Quantum free energy of a three-particle Fermi–Pasta–Ulam chain at T = 1/2

With ħ and Boltzmann's constant 1, H = (p_x² + p_y² + p_z²)/2 + V on the whole of space, and V = x² − xy + y² − yz + z² + (1/4)x⁴ + (1/4)(x − y)⁴ + (1/4)(y − z)⁴ + (1/4)z⁴. Bound F = −T ln Z, where Z = tr e^(−H/T).

Bounds are rounded outwards (lower ones down, upper ones up), and the gaps between them come from the printed numbers, unless stated otherwise.

Expanded, V = (1/2)x⁴ − x³y + (3/2)x²y² − xy³ + (1/2)y⁴ − y³z + (3/2)y²z² − yz³ + (1/2)z⁴ + x² − xy + y² − yz + z².

Take a Gaussian state centred at 0 with covariances [13/40, 3/20, 3/40; 3/20, 3/8, 3/20; 3/40, 3/20, 13/40] in position and [15/14, −2/7, 0; −2/7, 15/14, −2/7; 0, −2/7, 15/14] in momentum. By Wick, ⟨x⁴⟩ = 507/1600, ⟨x³y⟩ = 117/800, ⟨x²y²⟩ = 267/1600, ⟨xy³⟩ = 27/160, ⟨y⁴⟩ = 27/64, ⟨y³z⟩ = 27/160, ⟨y²z²⟩ = 267/1600, ⟨yz³⟩ = 117/800, ⟨z⁴⟩ = 507/1600, ⟨x²⟩ = 13/40, ⟨xy⟩ = 3/20, ⟨y²⟩ = 3/8, ⟨yz⟩ = 3/20 and ⟨z²⟩ = 13/40, so ⟨H⟩ = 45/28 + 507/3200 − 117/800 + 801/3200 − 27/160 + 27/128 − 27/160 + 801/3200 − 117/800 + 507/3200 + 13/40 − 3/20 + 3/8 − 3/20 + 13/40 = 12233/4480. The covariances' product has eigenvalues (n + ½)² = 0.25767, 15/56, 0.40125, and those Bose occupations give the entropy S = Σ[(n + 1)ln(n + 1) − n ln n] ≈ 0.5442. Any state has ⟨H⟩ − TS ≥ F (Gibbs–Bogoliubov), so F ≤ 2.4585.

Oscillator states |n,m,l⟩ of frequencies 2, 7/3 and 2 have ⟨H⟩ ≈ 0.18750n² + 0.32143nm + 0.13776m² + 0.32143ml + 0.18750l² + 1.8482n + 2.0544m + 1.8482l + 2.7147, whose lowest values are 2.715, 4.750, 4.750, 4.907, 6.786, 7.161, 7.161. By Peierls's inequality their Boltzmann factors sum to at most Z, so all those with n, m, l ≤ 9 together give F ≤ 2.6916.

From below, V = (3/2)x² − (8/5)xy + (8/5)y² − (8/5)yz + (3/2)z² − 13/50 + P with P = (1/4)(x² − 2/5)² + (1/4)(x² − 2xy + y² − 3/5)² + (1/4)(y² − 2yz + z² − 3/5)² + (1/4)(z² − 2/5)² ≥ 0. Dropping P lowers every level, and leaves a harmonic well with floor −13/50, Hessian [3, −8/5, 0; −8/5, 16/5, −8/5; 0, −8/5, 3] and ω² = (31 − 3√57)/10, 3, (31 + 3√57)/10. The floor plus Σ T ln(2 sinh(ω/2T)), about −0.2600 + 0.3693 + 0.8501 + 1.1532, gives F ≥ 2.1126.

Another split, picked for its gap in a larger basis, is V = (7/2)x² − (7/2)xy + (7/2)y² − (7/2)yz + (7/2)z² − 25/4 + P with P = (1/4)(x² − 5/2)² + (1/4)(x² − 2xy + y² − 5/2)² + (1/4)(y² − 2yz + z² − 5/2)² + (1/4)(z² − 5/2)². Now keep P, and let Π project on the harmonic well's states of few quanta. The levels of ΠHΠ bound F from above. Replacing P by the smaller PΠ(ΠPΠ)⁻¹ΠP (Bazley–Fox) bounds it from below, and changes only finitely many harmonic levels, so the rest sum exactly. Gaps are relative to the estimated mean energy above V's minimum, Δ ≈ 2.71.
quanta | states | F ≥ | F ≤ | gap/Δ | time
1 | 4 | 0.270 | 2.581 | 85% | 0.01 s
2 | 10 | 1.577 | 2.463 | 33% | 0.02 s
3 | 20 | 2.312 | 2.447 | 5.0% | 0.02 s
4 | 35 | 2.431 | 2.443 | 0.44% | 0.03 s
6 | 84 | 2.44118 | 2.44140 | 0.0081% | 0.1 s
8 | 165 | 2.441270 | 2.441283 | 0.00048% | 0.4 s
11 | 364 | 2.4412742 | 2.4412747 | 1.8×10⁻⁵% | 2 s
With 84 states the first levels lie in [2.5169, 2.5170], [3.5655, 3.5665], [4.5098, 4.5107], [4.679, 4.681], [5.1907, 5.1916], [5.7191, 5.7200], [5.83, 5.87]. With the first split, 84 states would leave an unrounded gap of 0.033% of Δ. That split's harmonic bound beats the first row's lower bound.

These are the bounds on F over a range of temperatures, with each simple method's parameters chosen anew.
T | harmonic: F ≥ | 364 states | Gaussian: F ≤ | Peierls: F ≤
1 | 1.417 | [1.901, 1.902] | 1.939 | 2.345
1/2 | 2.112 | [2.441, 2.442] | 2.459 | 2.692
1/4 | 2.221 | [2.513, 2.514] | 2.528 | 2.715
1/8 | 2.228 | [2.516, 2.517] | 2.531 | 2.713